A two-dimensional exciton moving across a magnetic field

An electron and a hole with mass ratio m_h/m_e = 4 have pseudomomentum K = 0.5 across a field B = 0.5, which puts their guiding centres K/B = 1 apart. In units with reduced mass and Coulomb coupling 1, their relative motion has H = ½(p + A)² + 0.02(x − 1)² + 0.02y² − 1/r, with A = (−0.15y, 0.15x). Enclose E, the lowest level, in the 2D continuum.

Bounds, including intermediate ones, are rounded outwards (lower ones down, upper ones up), and each ε up to which W ≥ 0 is proved is rounded down. Gaps and percentages come from the printed numbers.

Expanded, H = H₀ − 1/r with H₀ = ½p² + 0.03125r² − 0.04x + 0.15L_z + 0.02. Its normal modes have Ω⁴ − 0.17Ω² + 0.0016 = 0, or Ω = 0.1 and 0.4. So its spectrum starts at E₀ = 0.25.

By the diamagnetic inequality, 0.4985(p + A)² − 1/r ≥ −2/0.997. The rest of H is at least 0.010, so E ≥ −1.997. Giving 0.305p² to the attraction puts its level n = 1/2 at −2/0.61. Then H₀ − 0.305p² has Ω⁴ − 0.09375Ω² + 3.516e-6 = 0, or Ω = 0.006125 and 0.3061; and a classical minimum of −0.1464, so it's at least 0.009. Together, E ≥ −3.270. From above, the trial function e^(−λr) with n, m = 1/2, 0 has ⟨H⟩ = 0.5λ² − 2λ + 0.02 + (3/64)/λ², and λ = 2 gives E ≤ −1.968.

To prove E ≥ ε, show that H − ε has no negative eigenvalue. For a share t of the kinetic energy, write H − ε = [t(p² + λ²)/2 − 1/r] + W. The bracket is diagonal in the Sturmians, which are Coulomb functions with the common exponent λ and ⟨1/r⟩ = 1. Its entries are tλn − 1, with n = radial nodes + |m| + ½, so only the first few are negative. If W ≥ 0, then W ≥ WP(PWP)⁻¹PW for any projector P (Aronszajn), and with P on a few Sturmians that leaves a finite matrix. For one function φ, with w = ⟨s, Wφ⟩ on each Sturmian s, the determinant changes sign, so that one negative eigenvalue is lifted, if ⟨φ, Wφ⟩ + Σw²/(tλn − 1) < 0. Sturmians left out of a table have w = 0.

Take t = 0.63, λ = 2 and ε = −1.972. Then H₀ − 0.315p² has Ω⁴ − 0.09125Ω² + 3.9063e-7 = 0, or Ω = 0.0020691 and 0.30207; and a classical minimum of −0.4536, so it's at least −0.30154. That is at least ε + tλ²/2 = −0.712, so W ≥ 0. For the single Sturmian φ with n, m = 1/2, 0, which L_z annihilates,
  Wφ = [0.37/r − 0.008 + 0.03125r² − 0.04x]φ.
The table has each operator's element between s and φ at λ = 1. By scaling, w is their sum with the weights −0.008/2 = −0.004, 0.03125/2³ ≈ 0.0039063 and −0.04/2² = −0.01, plus 0.37 for s = φ.
s (n, m) | overlap | r² | x | w | tλn − 1 | w²/(tλn − 1)
1/2, 0 | 1/2 | 3/4 | 0 | 0.3709 | −0.37 | −0.3718
3/2, 0 | −1/2 | −9/4 | 0 | −0.006789 | 0.89 | 5.2e-5
3/2, 1 | 0 | 0 | 3√2/8 | −0.005303 | 0.89 | 3.2e-5
3/2, −1 | 0 | 0 | 3√2/8 | −0.005303 | 0.89 | 3.2e-5
5/2, 0 | 0 | 9/4 | 0 | 0.008789 | 2.15 | 3.6e-5
5/2, 1 | 0 | 0 | −√6/8 | 0.003062 | 2.15 | 4.4e-6
5/2, −1 | 0 | 0 | −√6/8 | 0.003062 | 2.15 | 4.4e-6
7/2, 0 | 0 | −3/4 | 0 | −0.002930 | 3.41 | 2.5e-6
The last column and ⟨φ, Wφ⟩ = 0.3709 add up to −7.4e-4 < 0. That lifts the bracket's only negative entry, so E ≥ −1.972.

Now P takes all Sturmians with n ≤ N. The upper bound is Rayleigh–Ritz's in the same shells, with its own λ, and both are checked in interval arithmetic.
N | functions | λ | t | lower | upper | gap/binding | seconds, given λ
1/2 | 1 | 2 | 0.63 | −1.96889 | −1.96828 | 2.7e-4 | 0.01
3/2 | 4 | 2.2 | 0.63 | −1.968573 | −1.968525 | 2.2e-5 | 0.01
5/2 | 9 | 2.5 | 0.61 | −1.9685520 | −1.9685440 | 3.6e-6 | 0.02
9/2 | 25 | 2 | 0.63 | −1.9685497165 | −1.9685497089 | 3.4e-9 | 0.02
The binding energy obeys 2.2185497089 ≤ E₀ − E ≤ 2.2185497165, and relative gaps use its lower end. The earlier lower bounds fall short of the best upper one by 1.3% (diamagnetic inequality), 59% (shared kinetic energy) and 0.16% (one-function projection).

Perturbation theory from −2 adds 0.0317188 at first order, and −1.51634e-4 (|m| = 0) and −0.00013125 (|m| = 1) at second order. Its total, −1.9685641, is below the best lower bound by 0.00065% of the binding energy.

At N = 3/2 and λ = 2.2, a small t leaves more Sturmians with tλn < 1, and a large t makes W ≥ 0 fail sooner:
t | 1/(tλ) | W ≥ 0 is proved up to ε = | lower
0.06 | 7.58 | 0.096 | none found
0.2 | 2.27 | −0.264 | −1.9698
0.3 | 1.52 | −0.524 | −1.96873
0.63 | 0.722 | −1.827 | −1.968573

The best Ritz function's moments (uncertified), with the first trial's in brackets, are ⟨1/r⟩ ≈ 4.02 (4.00), ⟨x²⟩ ≈ 0.183 (0.188), ⟨y²⟩ ≈ 0.183 (0.188), ⟨x⟩ ≈ 0.00622 (0) and ⟨L_z⟩ ≈ −8.05e-6 (0). The weights of abs(m) = 0 and 1 are 0.999943 and 5.7e-5.

Varying K/B, which leaves E₀ the same:
K/B | binding at least | at most
0.1 | 2.2382 | 2.2383
0.6 | 2.2312 | 2.2313
1 | 2.2185 | 2.2186
1.3 | 2.2048 | 2.2049

The lowest level of H + gx is concave in g, and its slope is the mean ⟨x⟩. So the chords between lower bounds at ±g and E ≤ −1.9685497089 enclose that mean.
g | lower at g | lower at −g | mean ≥ | ≤
0.01 | −1.9684952675 | −1.9686197465 | 0.0054 | 0.0071
0.001 | −1.9685435707 | −1.9685560181 | 0.00613 | 0.00631
0.0001 | −1.9685490949 | −1.9685503397 | 0.00614 | 0.00631
The exciton's velocity is dE/dK = 0.08·(1 − ⟨x⟩), so 0.079495 ≤ dE/dK ≤ 0.079509, against 0.08 without the field.